Is there a gap in a qubit chain with the move 101 ↔ 110?

Each site of an infinite chain has the states |0⟩, |1⟩, and H = Σhᵢ, where hᵢ acts on 3 consecutive sites as P₁ + 2P₂, with orthogonal projectors on
P₁: 2|101⟩ + |110⟩
P₂: the span of |000⟩, |111⟩
Bound Δ, the infimum of the positive spectrum over all finite defects and domain walls between zero-energy states.

All bounds are rounded outwards (lower ones down, upper ones up). The percentage width comes from the printed bounds, as does the percentage after “at least”, which is rounded down.

The moves conserve the count N(1). Up to period 3, the repeating pattern on which no term acts is 001.

Upper bounds. H maps a finite defect in such patterns only to other shapes and positions of it, and any positive level among these is at least Δ. A search of dozens of defects for low levels gave these examples:
- …010010 10 001001… and …001001 100 001001… form a closed class, which stays in place. On it 5H = [[14,2], [2,21]]. Here the lowest level is (35 − √65)/10 ≤ 2.694.
- …010010 100100… and …001001 10 001001… form a closed class, which stays in place. On it 5H = [[4,2], [2,11]]. Here the lowest level is (15 − √65)/10 ≤ 0.6938.
- …001001 100100…, …010010 1 010010…, …010010 110 001001…, …001001 1010 001001… and …001001 1100 001001… form a closed class, which stays in place. On it 5H = [[1,2,0,0,0], [2,8,2,0,0], [0,2,15,2,0], [0,0,2,15,2], [0,0,0,2,31]]. Here the lowest level is at most 0.0899581.

On 4 sites, h₁+h₂ splits the strings on which it acts into connected classes:
0000 (and 1 more with this spectrum): 4
0001 (and 2 more with this spectrum): 2
0101 0110 (and 1 more with this spectrum): [[4,2], [2,1]]/5, eigenvalues 0, 1
1011 1101 1110: [[4,2,0], [2,5,2], [0,2,11]]/5, characteristic polynomial 25x³ − 100x² + 111x − 32, eigenvalues 0.451, 1.22, 2.33

On 5 sites, h₁+h₂+h₃ has these classes:
00000 (and 1 more with this spectrum): 6
00001 (and 2 more with this spectrum): 4
00010 (and 4 more with this spectrum): 2
00101 00110 (and 1 more with this spectrum): [[4,2], [2,1]]/5, eigenvalues 0, 1
01011 01101 01110: [[4,2,0], [2,5,2], [0,2,11]]/5, characteristic polynomial 25x³ − 100x² + 111x − 32, eigenvalues 0.451, 1.22, 2.33
10100 11000: [[4,2], [2,11]]/5, characteristic polynomial 5x² − 15x + 8, eigenvalues (15 − √65)/10, (15 + √65)/10
10101 10110 11001 11010 11100: [[8,2,2,0,0], [2,5,0,2,0], [2,0,1,0,0], [0,2,0,5,2], [0,0,0,2,11]]/5, characteristic polynomial 625x⁵ − 3750x⁴ + 7900x³ − 6850x² + 2139x − 128, eigenvalues 0.0774, 0.504, 1.19, 1.90, …
10111 11011 11101 11110: [[14,2,0,0], [2,5,2,0], [0,2,15,2], [0,0,2,21]]/5, characteristic polynomial (x − 3)(25x³ − 200x² + 457x − 258), eigenvalues 0.842, 2.83, 3, 4.33

Lower bounds. Let εₘ be the least nonzero level of m consecutive terms with open ends. Terms more than 2 apart commute, so their products are ≥ 0, and ‖h‖ ≤ 2. Squaring the block and adding its translates, as Knabe did, then gives Δ ≥ (mεₘ − 2² × 2)/(m − 2), which no length below makes positive. More flexibly, a semidefinite program makes Σᵢⱼhᵢhⱼ/(m − |i − j|) − γΣhᵢ/m + Y⊗1 − 1⊗Y ≥ 0 on the block, where Y acts on the excited states of m − 1 terms, within each class of strings that they connect. Over all translates Y cancels and only distant products are missing, so H² ≥ γH and Δ ≥ γ.
m | largest matrix | εₘ ≥ | in the class of | unknowns in Y | γ | seconds
3 | 5 | 0.0773 | 10101 | 13 | fails (≈ −0.84) | 0.02
4 | 9 | 0.0773 | 010101 | 46 | fails (≈ −0.79) | 0.03
5 | 14 | 0.0773 | 0010101 | 137 | 0.0899580 | 0.2
6 | 28 | 0.0773 | 10010101 | – | not run | 0.04
7 | 48 | 0.0773 | 010010101 | – | not run | 0.07
8 | 90 | 0.0773 | 0010010101 | – | not run | 0.1
9 | 165 | 0.0773 | 10010010101 | – | not run | 0.3

What mattered at m = 5. Each version of that inequality is limited by a worst block state (uncertified), whose products at distance 0, 1, … add up to about the best γ, in units of its energy. With Y = 0 it has ≈0, ≈0, 50, 2, 48% of its energy on successive terms, whereas Y forces equal shares.
version | % of its energy in the leading parts of h | products by distance | γ
Y = 0 | P₁: 100, the rest: <1 | 1.002, −0.059, −1.456, ≈0, ≈0 | none
no products beyond distance 2 | P₁: 98, P₂: 2 | 1.017, −0.249, −0.820 | none
full | P₁: 97, P₂: 3 | 1.0313, −0.0012, −0.9835, 0.0009, 0.0425 | 0.0899580

So 0.0899580 ≤ Δ ≤ 0.0899581, a width of under 0.001% of the upper bound. The level ε₉ ≤ 0.0774, with ≈0, ≈0, ≈0, ≈0, ≈0, ≈0, 50, 5, 45% of its energy on successive terms, lies at least 13% below Δ: the ends put it inside the bulk gap.